Casimir inequalities for a spin-3/2 Heisenberg strip with three sites, one triangle and one square per cell

Each cell n ∈ ℤ has spins aₙ, bₙ and cₙ of length 3/2 (ħ = 1), and

H = Σₙ [aₙ·bₙ + bₙ·cₙ + aₙ·cₙ + bₙ·aₙ₊₁ + cₙ·bₙ₊₁].

Bound the ground-state energy per cell, e, in exact rationals by adding angular momenta.

Bounds and percentage ranges are rounded outwards (lower ends down, upper ends up), but a fraction's decimal after ≈ is rounded to the nearest. The gap and percentages come from the printed bounds.

Averaged over n, let x = ⟨aₙ·bₙ + bₙ·cₙ⟩/2, y = ⟨aₙ·cₙ⟩ and z = ⟨bₙ·aₙ₊₁ + cₙ·bₙ₊₁⟩/2, so that e = 2x + y + 2z. A block here is two groups of spins, with one coupling inside each and one between them. The pairs in a group of total length A add up to [A(A + 1) − Σs(s + 1)]/2, and groups of lengths A ≥ B have a scalar product in [−B(A + 1), AB]. A block's lowest level, averaged over its images under the lattice's symmetries, is a linear inequality on the means, and a linear program combines these.

Single bonds give x ≥ −15/4, y ≥ −15/4 and z ≥ −15/4, so e ≥ −15/2 − 15/4 − 15/2 = −75/4 = −18.75.

Blocks of three spins:
- (a₁ + b₁ + c₁)² ≥ 3/4 (spin ½ or more) puts its three pairs' sum at or above (3/4 − 3×15/4)/2, so 2x + y ≥ −21/4 (the last optimum had −45/4).
- b₂·(c₁ + a₃) ≥ −3/2×(3 + 1), so z ≥ −3 (was −15/4).
Then e = (2x + y) + 2z ≥ −21/4 − 6 = −45/4 = −11.25. An optimal point is x = −5/4, y = −11/4, z = −3. Such blocks of four, five or six gain nothing in x, y and z alone.

Bring in the uncoupled p = ⟨cₙ·aₙ₊₁⟩, q = ⟨aₙ·aₙ₊₁ + cₙ·cₙ₊₁⟩/2 and r = ⟨cₙ·aₙ₊₂⟩, which must cancel in the end:
- With c₁ + a₂ + c₂ + a₃ of length 0, 1, 2, 3, 4, 5 or 6, 10 b₂·(c₁ + a₂ + c₂ + a₃) + 3 (c₁·a₂ + c₁·c₂ + c₁·a₃ + a₂·c₂ + a₂·a₃ + c₂·a₃) is at least −45/2, −89/2, −117/2, −129/2, −135/2, −135/2 or −129/2, so 20x + 3y + 20z + 6p + 6q + 3r ≥ −135/2.
- With a₁ + c₁ of length 0, 1, 2 or 3, −4 a₂·(a₁ + c₁) + 3 a₁·c₁ is at least 0 − 45/4 = −45/4, −6 − 33/4 = −57/4, −12 − 9/4 = −57/4 or −18 + 27/4 = −45/4, so 3y − 4p − 4q ≥ −57/4.
- With a₁ + c₁ of length 0, 1, 2 or 3, −2 a₂·(a₁ + c₁) + 3 a₁·c₁ is at least 0 − 45/4 = −45/4, −3 − 33/4 = −45/4, −6 − 9/4 = −33/4 or −9 + 27/4 = −9/4, so 3y − 2p − 2q ≥ −45/4.
- c₁·a₃ ≤ 3/2×3/2, so r ≤ 9/4.
Then e = (1/10)(20x + 3y + 20z + 6p + 6q + 3r) + (1/15)(3y − 4p − 4q) + (1/6)(3y − 2p − 2q) − (3/10)r ≥ −27/4 − 19/20 − 15/8 − 27/40 = −41/4 = −10.25. An optimal point is x = −5/4, y = −11/4, z = −5/2, p = 5/4, q = 1/4, r = 9/4.

All two-group blocks of up to six among seven consecutive spins (ordered a₁, b₁, c₁, a₂, …), with 12 unknowns, stay at −41/4. The uncoupled p, q and r were picked with hindsight, by trying subsets of the means in this program's certificate.

From above, take products of blocks in which two groups at full length are coupled to their least total spin. The projection theorem gives the moments, and a bond between blocks has their product. Periods of 1, 2 and 3 cells were searched.
- Single spins, repeated every cell: point a₁, c₁ up and b₁ down. Then x = −9/4, y = 9/4 and z = −9/4, so e ≤ −27/4 = −6.75.
- Pairs: nothing lower was found.
- Up to five spins, repeated every three cells: couple c₁ + a₂ + a₃ (spin 9/2) with b₁ + b₂ (spin 3) to total spin 3/2, pointing up, so that, for example, ⟨b₁·c₁⟩ = −11/4, ⟨cᶻ₁⟩ = 11/10 and ⟨bᶻ₁⟩ = −9/10; couple c₂ + c₃ + a₄ (spin 9/2) with b₃ to total spin 3, pointing up, so that, for example, ⟨c₂·b₃⟩ = −11/4, ⟨cᶻ₂⟩ = 11/8 and ⟨bᶻ₃⟩ = −9/8. Then x = (−3×99/80 − 3×11/4)/6 = −319/160, y = 121/80 and z = (−5×11/4 − 99/80)/6 = −1199/480, so e ≤ −1793/240 ≈ −7.4708.

Numerically, locally translation-invariant density matrices on 6 spins certify e ≥ −9.973 (0.8 s for the best cluster tried), and a matrix-product state of bond dimension 32 certifies e ≤ −9.478 (3 s). The gap between the rational bounds −41/4 and −1793/240 is 2.78, about 29% of |e| ≈ 9.478. By the numerical bounds, the rational lower bound's own error is 9 to 28% of that gap.

The matrix-product state has x = −1.273, y = −1.621, z = −2.656, p = 1.030, q = 0.941 and r = 1.947 (uncertified). Its excess over −41/4, which includes its own error, is the sum of each inequality's slack times its multiplier:

inequality | slack | multiplier | product
20x + 3y + 20z + 6p + 6q + 3r ≥ −135/2 | 1.724 | 1/10 | 0.172
3y − 4p − 4q ≥ −57/4 | 1.503 | 1/15 | 0.100
3y − 2p − 2q ≥ −45/4 | 2.445 | 1/6 | 0.408
r ≤ 9/4 | 0.303 | 3/10 | 0.091

These products, from the rounded means, add up to 0.771.